Completing the square for He₂H₃⁶⁺ as a piece of the simple cubic lattice

Nuclei 1–5, of charges 1, 2, 1, 1, 2, are fixed at (0,0,1), (0,1,1), (1,1,1), (2,1,0) and (2,1,1), in units of 1.2. An electron in ℝ³, at distances r₁, …, r₅ from them, has H = −½Δ − 1/r₁ − 2/r₂ − 1/r₃ − 1/r₄ − 2/r₅ in atomic units. We bound its ground energy E from below by an inequality that holds point by point.

Bounds are rounded outwards (lower ones down, upper ones up). Gaps, and the percentages of them closed, come from the printed numbers.

For any real vector field F, ‖∇ψ + Fψ‖² ≥ 0 shows that E is at least the infimum of W = V + ½div F − ½|F|², V being H's potential. With unit vectors uᵢ pointing away from the nuclei, div uᵢ = 2/rᵢ. So F = u₁ + 2u₂ + u₃ + u₄ + 2u₅ cancels V exactly, but reaches |F| = 7 far away and proves only E ≥ −24.5.

The point group C₂ makes the sites within {1,4} and {2,5} equivalent. The distances are
site | to 1 | to 2 | to 3 | to 4 | to 5
1 | 0 | 1.2 | 1.70 | 2.94 | 2.68
2 | 1.2 | 0 | 1.2 | 2.68 | 2.4
3 | 1.70 | 1.2 | 0 | 1.70 | 1.2

Keep those cusps but let F = Σ fᵢuᵢ weaken with tᵢ = rᵢ/(rᵢ + 1.5). Then V + ½div F = Σ [(fᵢ − Zᵢ)/rᵢ + ½uᵢ·∇fᵢ], Zᵢ being the charges. Tuning the coefficients, and then searching among round ones nearby, gives
f₁ = 1 − t₁ − 2.5t₁² + 1.5t₁t₂ + 0.5t₁t₃,
f₂ = 2 − 2t₂ − 0.5t₂² + 2t₂t₁ − 0.5t₂t₃ + 1.5t₂t₄ + 2.5t₂t₅,
f₃ = 1 − 4.5t₃ − 3.5t₃² + 0.5t₃(t₁+t₄),
and the others by symmetry. Far away every t is 1, so Σ fᵢ = 2×(−0.5) + 2×5 + (−6) = 3 and W = −4.5. At some nearer points, in floating point, with W from the two rounded columns before it:
point | all tᵢ | all fᵢ | V + ½div F | ½F² | W
centroid | 0.51 0.45 0.18 0.51 0.45 | 0.24 2.27 0.14 0.24 2.27 | −4.768 | 0.751 | −5.519
midway 1–2 | 0.29 0.29 0.47 0.65 0.62 | 0.70 2.21 −1.68 0.06 1.93 | −3.625 | 0.851 | −4.476
midway 2–3 | 0.47 0.29 0.29 0.59 0.55 | 0.24 2.26 −0.42 0.11 2.10 | −4.327 | 0.203 | −4.530
midway 1–3 | 0.36 0.36 0.36 0.60 0.56 | 0.57 2.24 −0.91 0.11 2.10 | −4.258 | 0.905 | −5.163
midway 1–5 | 0.47 0.47 0.29 0.55 0.47 | 0.37 2.27 −0.43 0.17 2.28 | −4.342 | 1.153 | −5.495
At a nucleus W stays finite, but can depend on the direction of approach: −4.27 ± 0.88 at 1, −5.23 ± 0.12 at 2 and −5.38 ± 0.03 at 3. The lowest value that a search finds is −5.595, at the distances 1.3, 0.73, 1.3, 2.4, 2.4 from the nuclei. Points prove nothing between them, so interval arithmetic covers space, up to symmetry, with about 100000 boxes, and proves W ≥ −5.6 in all of them and beyond. Hence E ≥ −5.6.

W is concave in the coefficients, so tuning them is a convex problem. The proved floors below come from unrounded coefficients, tuned with a penalty on their size and a margin far away to spare boxes; the last column is the optimum without those, on sample points and uncertified. If ten million boxes give no proof, the penalty is raised, and the table counts only the last try. Gaps are measured from the top of −5.224 ≤ E ≤ −5.189, which 11 Sturmian shells give in 1.8 s.
terms in fᵢ | coefficients | E ≥ | gap/(−E) | boxes | time | optimum
tᵢ | 3 | −7.31 | 41% | 6000 | 0.5 s | −7.29
up to tᵢ² | 6 | −6.49 | 25% | 200000 | 0.8 s | −6.44
up to tᵢ⁴ | 12 | −5.78 | 11% | 400000 | 1.4 s | −5.75
up to tᵢ², tᵢtⱼ | 16 | −5.41 | 4.3% | 6000000 | 32 s | −5.39
up to tᵢ³, tᵢtⱼ | 19 | −5.41 | 4.3% | 400000 | 4.2 s | −5.36
up to tᵢ⁴, tᵢtⱼ, tᵢ²tⱼ, tᵢtⱼ² | 42 | −5.305 | 2.2% | 4000000 | 26 s | −5.241
Row 5's own tuning proved only −5.43, so it shows the floor of an earlier field in its family.

From the optimum −6.44, two more powers of tᵢ close 55% of the gap, and the products tᵢtⱼ instead close 84%. Leaving out one product and its symmetric partners lowers the optimum −5.39 to −5.50 for t₂t₃ (1.2 apart) and −5.46 for t₂t₅ (2.4 apart), but widens the fourth row's optimal gap by under a fifth for t₁t₂ (1.2 apart), t₁t₃ (1.70 apart), t₁t₄ (2.94 apart) or t₁t₅ (2.68 apart).